Density-matrix bounds for H₂PC⁻ as the orbital space grows

The model geometry is planar C2v, with these bond lengths in Å: C–P 1.63; each P–H 1.48. Angle: H1–P–H2 94°. H(M) is the Coulomb Hamiltonian of 10 electrons in the 5 highest filled orbitals of restricted Hartree–Fock/cc-pVDZ and the first M − 5 of their MP2 natural virtual orbitals, with 7 inner orbitals (5 a₁, 1 b₁, 1 b₂) kept full. This finite model is defined by its integrals in double precision, and its lower bounds say nothing about the continuum.

Orbitals (C2v labels; main atomic weights; outer means beyond the valence shells):
1 (a₁): σ(C–P, P–H); P 3p 39%, H 1s 28%, C 2s 26%
2 (b₂): σ(P–H); H 1s 52%, P 3p 44%
3 (a₁): on C; C 2p 52%, C 2s 30%
4 (b₁): π(C–P); P 3p 81%, C 2p 18%
5 (b₂): mixed; C 2p 73%, H 1s 17%
6 (b₁): π*(C–P); C 2p 76%, P 3p 18%
7 (b₂): mixed; P 3p 43%, C 2p 24%, non-valence 12%
8 (a₁): σ*(C–P, P–H); P 3s 32%, C 2p 26%, H 1s 23%, non-valence 15%
9 (a₁): σ*(C–P, P–H); P 3p 45%, H 1s 23%, non-valence 11%
10 (a₁), 11 (b₁): outer

E(M) is its lowest singlet eigenvalue, in millihartree (mEh) from the Hartree–Fock determinant Φ, at −379.5706 hartree. How tight are the lower bounds at M = 6, 7, 8, 9, 10 and 11, and does a bound for one space hold in the next?

Energy bounds are rounded outwards (lower ones down, upper ones up), and the tabulated MP2, CCSD and CCSD(T) energies towards E. The gaps and percentages that follow come from the printed numbers, and are rounded up where marked ≤.

⟨H⟩ is linear in the one- and two-electron density matrices (the moments), so its minimum under conditions that every state obeys is a lower bound, here certified in interval arithmetic. The minimizing moments are called the optimum. With annihilators a, occupations n = a†a and their total N, ⟨B†B⟩ ≥ 0 for any linear combination B of monomials aa (D), a†a† (Q) or a†a (G). For aaa (T1) or a†aa (T2), the three-electron terms cancel in ⟨B†B + BB†⟩ ≥ 0. The moments are spin-invariant, and obey the sum rules ⟨X(N − 10)⟩ = ⟨XS_z⟩ = 0 for X = 1 or a†a.

The MP2 occupations of orbitals 6 to 11 are 0.042, 0.040, 0.037, 0.012, 0.011, 0.010. Full CI gives the trial states Ψ, which are numerically exact.
M | determinants | totally symmetric singlet functions | distinct moments | E ≤
6 | C(6,5)² = 36 | 9 | 120 | −15.0706
7 | C(7,5)² = 441 | 60 | 209 | −42.438
8 | C(8,5)² = 3,136 | 326 | 337 | −74.136
9 | C(9,5)² = 15,876 | 1,408 | 534 | −87.811
10 | C(10,5)² = 63,504 | 5,072 | 821 | −99.343
11 | C(11,5)² = 213,444 | 15,548 | 1,111 | −111.51

Lower bounds, each with its gap over the correlation energy −E(M) and its seconds (– was not run):
M | DQ | DQG | DQG+T1 | DQG+T1+T2
6 | −15.0707 (≤ 0.00067%, 0.06) | −15.0707 (≤ 0.00067%, 0.09) | −15.0707 (≤ 0.00067%, 0.2) | −15.0707 (≤ 0.00067%, 0.5)
7 | −146.8 (246%, 0.08) | −44.51 (4.9%, 0.2) | −43.828 (3.3%, 0.3) | −42.640 (0.48%, 1.6)
8 | −486 (556%, 0.2) | −84.73 (14%, 0.3) | −80.52 (8.6%, 0.6) | −74.632 (0.67%, 3.1)
9 | −819 (833%, 0.3) | −109.7 (25%, 0.6) | −97.54 (11%, 1.3) | −88.595 (0.89%, 8.7)
10 | −1272 (1180%, 0.8) | −128.3 (29%, 1.2) | −112.34 (13%, 3.1) | −100.272 (0.94%, 22)
11 | −1343 (1104%, 1.1) | −146.9 (32%, 1.2) | −128.31 (15%, 4.2) | –
At M = 6 there are only two holes, for which Q is exact.

At M = 7 (moments are uncertified), the DQG optimum violates T1, for example on orbitals 3 [on C] and 5, 7 [mixed]. Take B₁ = a₇↑a₃↓a₃↑ and B₂ = a₇↑a₅↓a₅↑ (braces are anticommutators).
rounded mean of | Ψ | DQG
{B₁†, B₁} = n₃↑n₃↓n₇↑ + (1−n₃↑)(1−n₃↓)(1−n₇↑) = 1 − n₃↑ − n₃↓ − n₇↑ + n₃↑n₃↓ + n₃↑n₇↑ + n₃↓n₇↑ | 0.0235 | 0.0248
{B₂†, B₂} = n₅↑n₅↓n₇↑ + (1−n₅↑)(1−n₅↓)(1−n₇↑) | 0.0033 | 0.0007
{B₁†, B₂} = [n₇↑ + (1−n₇↑)]a†₃↑a†₃↓a₅↓a₅↑ = a†₃↑a†₃↓a₅↓a₅↑ | 0.0052 | 0.0062
In the last column the cross term's size exceeds the Cauchy–Schwarz limit √(0.0248×0.0007) = 0.0042. For B = B₁ − 3B₂, ⟨B†B + BB†⟩ = 0.0248 + 9×0.0007 − 6×0.0062 = −0.0061, against 0.0220 in Ψ. Alone, this 2×2 block gains next to nothing.

At M = 7, the DQG optimum violates T2, for example on orbitals 4 [π(C–P)], 5 [mixed], 6 [π*(C–P)] and 7 [mixed]. Take B₁ = a†₅↓a₅↑a₄↑ and B₂ = a†₆↓a₇↑a₅↑.
rounded mean of | Ψ | DQG
{B₁†, B₁} = n₄↑n₅↑(1−n₅↓) + (1−n₄↑)(1−n₅↑)n₅↓ = n₅↓ + n₄↑n₅↑ − n₄↑n₅↓ − n₅↑n₅↓ | 0.0077 | 0.0070
{B₂†, B₂} = n₅↑(1−n₆↓)n₇↑ + (1−n₅↑)n₆↓(1−n₇↑) | 0.0033 | −0.0003
{B₁†, B₂} = −[n₅↑ + (1−n₅↑)]a†₄↑a†₆↓a₇↑a₅↓ = −a†₄↑a†₆↓a₇↑a₅↓ | 0.0022 | 0.0033
The last column's −0.0003 for B₂ is already impossible, and the cross term makes it worse. For B = B₁ − 2B₂, ⟨B†B + BB†⟩ = 0.0070 − 4×0.0003 − 4×0.0033 = −0.0074, against 0.0121 in Ψ. Alone, this 2×2 block gives E ≥ −44.49, closing 1.0% of the gap.

At M = 8, the DQG optimum violates T1, for example on orbitals 3 [on C] and 5, 7 [mixed]. For B = a₇↑a₅↑a₃↑, {B†, B} = n₃↑n₅↑n₇↑ + (1−n₃↑)(1−n₅↑)(1−n₇↑) = 1 − n₃↑ − n₅↑ − n₇↑ + n₃↑n₅↑ + n₃↑n₇↑ + n₅↑n₇↑ has the mean 0.002 in Ψ, but −0.004 in that optimum. Alone, this inequality gives E ≥ −84.37, closing 3.4% of the gap.

At M = 8, the DQG optimum violates T2, for example on orbitals 5, 7 [mixed] and 8 [σ*(C–P, P–H)]. For B = a†₈↑a₇↑a₅↑, {B†, B} = n₅↑n₇↑(1−n₈↑) + (1−n₅↑)(1−n₇↑)n₈↑ = n₈↑ + n₅↑n₇↑ − n₅↑n₈↑ − n₇↑n₈↑ has the mean 0.004 in Ψ, but −0.002 in that optimum. Alone, this inequality gives E ≥ −84.64, closing 0.8% of the gap.

The best bounds enclose the fall in E at each step. The last two columns name the first trial state that lies below the smaller space's lower bound.
step | at least | at most | undercuts DQG | undercuts DQ
6 → 7 | −15.0707 − (−42.438) = 27.3673 | −15.0706 − (−42.640) = 27.5694 | M = 7 | M = 7
7 → 8 | −42.640 − (−74.136) = 31.496 | −42.438 − (−74.632) = 32.194 | M = 8 | none here
8 → 9 | −74.632 − (−87.811) = 13.179 | −74.136 − (−88.595) = 14.459 | M = 9 | none here
9 → 10 | −88.595 − (−99.343) = 10.748 | −87.811 − (−100.272) = 12.461 | M = 11 | none here
10 → 11 | −100.272 − (−111.51) = 11.238 | −99.343 − (−128.31) = 28.967 | none here | none here
So a bound does not carry over: the best one for M = 6, 7, 8, 9 or 10 is provably false in the next space.

Floating-point approximations, and the side of E(M) on which the bounds put them:
M | MP2 | CCSD | CCSD(T)
6 | −9.3 above | −15.0706 undecided | −15.0706 undecided
7 | −29.9 above | −41.36 above | −42.07 above
8 | −59.4 above | −72.18 above | −73.57 above
9 | −70.3 above | −85.3 above | −87.15 above
10 | −82.8 above | −96.8 above | −98.60 above
11 | −93.0 above | −108.7 above | −110.68 above
With all 30 virtual orbitals, MP2 gives −210.6.